Replacing the long-range repulsion in a 14-dot piece of the square lattice by a short-range lower bound

The dots, with one orbital each, lie on a square grid:

 1   2
 3   4   5   6   7
 8   9  10  11  12
13  14

The 19 nearest-neighbour bonds are 1–2, 3–4–5–6–7, 8–9–10–11–12, 13–14, 1–3, 2–4, 3–8, 4–9, 5–10, 6–11, 7–12, 8–13 and 9–14. The Hamiltonian is H = −t Σ hᵢⱼ + U Σ nᵢ↑nᵢ↓ + Σ Vᵢⱼnᵢnⱼ, where hᵢⱼ = Σσ (c†ᵢσ cⱼσ + h.c.) hops along a bond. Here t = 1 and U = 6, so energies are in units of t. The last sum has each pair of dots once. At r spacings apart, Vᵢⱼ is 3/r rounded to 0.01.

E₀ is the lowest energy of this finite extended Hubbard model with three electrons. How much of the repulsion can a short-range model keep, while staying below it as an operator?

Bounds are rounded outwards (lower ones down, upper ones up), and the uniform repulsion W is rounded down. Errors come from the printed numbers.

Up to one-body terms the repulsion is ½Σᵢⱼ Vᵢⱼnᵢnⱼ, with Vᵢᵢ = U. Some of its rows are:
dot 1: 6.00, 3.00, 3.00, 2.12, 1.34, 0.95, 0.73, 1.50, 1.34, 1.06, 0.83, 0.67, 1.00, 0.95
dot 2: 3.00, 6.00, 2.12, 3.00, 2.12, 1.34, 0.95, 1.34, 1.50, 1.34, 1.06, 0.83, 0.95, 1.00
dot 3: 3.00, 2.12, 6.00, 3.00, 1.50, 1.00, 0.75, 3.00, 2.12, 1.34, 0.95, 0.73, 1.50, 1.34
dot 4: 2.12, 3.00, 3.00, 6.00, 3.00, 1.50, 1.00, 2.12, 3.00, 2.12, 1.34, 0.95, 1.34, 1.50
dot 5: 1.34, 2.12, 1.50, 3.00, 6.00, 3.00, 1.50, 1.34, 2.12, 3.00, 2.12, 1.34, 1.06, 1.34
dot 6: 0.95, 1.34, 1.00, 1.50, 3.00, 6.00, 3.00, 0.95, 1.34, 2.12, 3.00, 2.12, 0.83, 1.06

Put xᵢ = nᵢ − ρᵢ, with ρ = (0.25, 0.19, 0.25, 0.24, 0.09, 0.2, 0.28, 0.25, 0.24, 0.09, 0.2, 0.28, 0.25, 0.19) rounded from the symmetry-averaged density of H's numerical ground state and adjusted so that Σxᵢ = 0; all eigenvalues below are on such neutral vectors. If V − W is positive semidefinite on them, dropping ½x·(V − W)x can only lower the energy. This is Onsager's argument, and it leaves the repulsion W and a one-body potential. The simpler model's ground state, tried in the full H, also gives an upper bound. A uniform on-site W can be as large as V's least eigenvalue, 1.560, whose charge pattern is (0.14, −0.15, −0.31, 0.44, −0.32, 0.24, −0.12, 0.31, −0.44, 0.32, −0.24, 0.12, −0.14, 0.15). With W = 1.56, the dropped term's mean in H's numerical ground state is spread over V's eigenvectors as follows.

eigenvalue v | ⟨x²⟩ along it | ½(v − 1.56)⟨x²⟩
1.560 | 0.2097 | 0.000
1.858 | 0.2139 | 0.032
2.259 | 0.2160 | 0.075
2.459 | 0.2223 | 0.100
2.726 | 0.1802 | 0.105
2.849 | 0.2105 | 0.136
3.437 | 0.2351 | 0.221
3.897 | 0.2208 | 0.258
4.352 | 0.1898 | 0.265
4.467 | 0.2109 | 0.307
6.553 | 0.1308 | 0.327
8.485 | 0.0926 | 0.321
11.392 | 0.0279 | 0.137

A small semidefinite program then chooses, for each of three ranges, a W that is positive semidefinite on neutral vectors and makes that mean nearly least, and V − W ⪰ 0 is checked exactly after rounding. The table has one entry of each symmetry class where some W isn't 0.

dot or pair | V | W on-site | W up to one bond | W up to two bonds
1 | 6.00 | 2.20 | 4.21 | 4.70
2 | 6.00 | 2.42 | 3.39 | 4.33
3 | 6.00 | 1.46 | 3.21 | 4.31
4 | 6.00 | 1.03 | 2.97 | 4.10
5 | 6.00 | 1.59 | 2.60 | 3.96
6 | 6.00 | 1.36 | 2.95 | 4.23
7 | 6.00 | 2.33 | 4.44 | 4.88
1–2 | 3.00 | 0 | 1.08 | 1.66
1–3 | 3.00 | 0 | 0.99 | 1.60
2–4 | 3.00 | 0 | 0.57 | 1.39
3–4 | 3.00 | 0 | 0.43 | 1.31
3–8 | 3.00 | 0 | 0.77 | 1.35
4–5 | 3.00 | 0 | 0.66 | 1.29
4–9 | 3.00 | 0 | 0.80 | 1.18
5–6 | 3.00 | 0 | 0.71 | 1.24
5–10 | 3.00 | 0 | 0.58 | 1.26
6–7 | 3.00 | 0 | 0.86 | 1.67
6–11 | 3.00 | 0 | 0.11 | 1.41
7–12 | 3.00 | 0 | 1.48 | 1.94
1–4 | 2.12 | 0 | 0 | 0.70
1–8 | 1.50 | 0 | 0 | 0.18
2–3 | 2.12 | 0 | 0 | 0.66
2–5 | 2.12 | 0 | 0 | 0.47
2–9 | 1.50 | 0 | 0 | −0.01
3–5 | 1.50 | 0 | 0 | 0.09
3–9 | 2.12 | 0 | 0 | 0.45
4–6 | 1.50 | 0 | 0 | 0.17
4–10 | 2.12 | 0 | 0 | 0.49
5–7 | 1.50 | 0 | 0 | 0.12
5–11 | 2.12 | 0 | 0 | 0.43
6–12 | 2.12 | 0 | 0 | 0.82

Each interacting model's energy is certified by Cholesky factorization in every spin sector, in about 0.3 s. The best determinant found gives −3.292, which is 0.206 above the last row's upper bound. Errors are measured from that bound, as shares of this correlation energy.

W | largest eigenvalue of V − W | dropped term's mean in H's state | Σ⟨nᵢ↑nᵢ↓⟩ in the simpler model | E₀ ≥ | E₀ ≤ | lower bound's error
none (Hartree) | 11.39 | 4.124 | 0.16 | −8.181 | −2.433 | 2273%
uniform on-site | 9.83 | 2.284 | 0.09 | −6.107 | −2.873 | 1267%
on-site | 9.63 | 2.030 | 0.10 | −5.921 | −2.858 | 1176%
up to one bond | 6.15 | 0.581 | 0.05 | −4.213 | −3.287 | 347%
up to two bonds | 2.65 | 0.202 | 0.03 | −3.710 | −3.488 | 103%
all of V | 0.00 | 0.000 | 0.02 | −3.499 | −3.498 | –

Cutting V off in the fluctuations x, while keeping the one-body potential, isn't safe. Taking U alone or U and the bonds' Vᵢⱼ as W leaves least eigenvalues of −4.44 and −3.76 in V − W, and gives energies of about −0.662 and −2.654, both above E₀.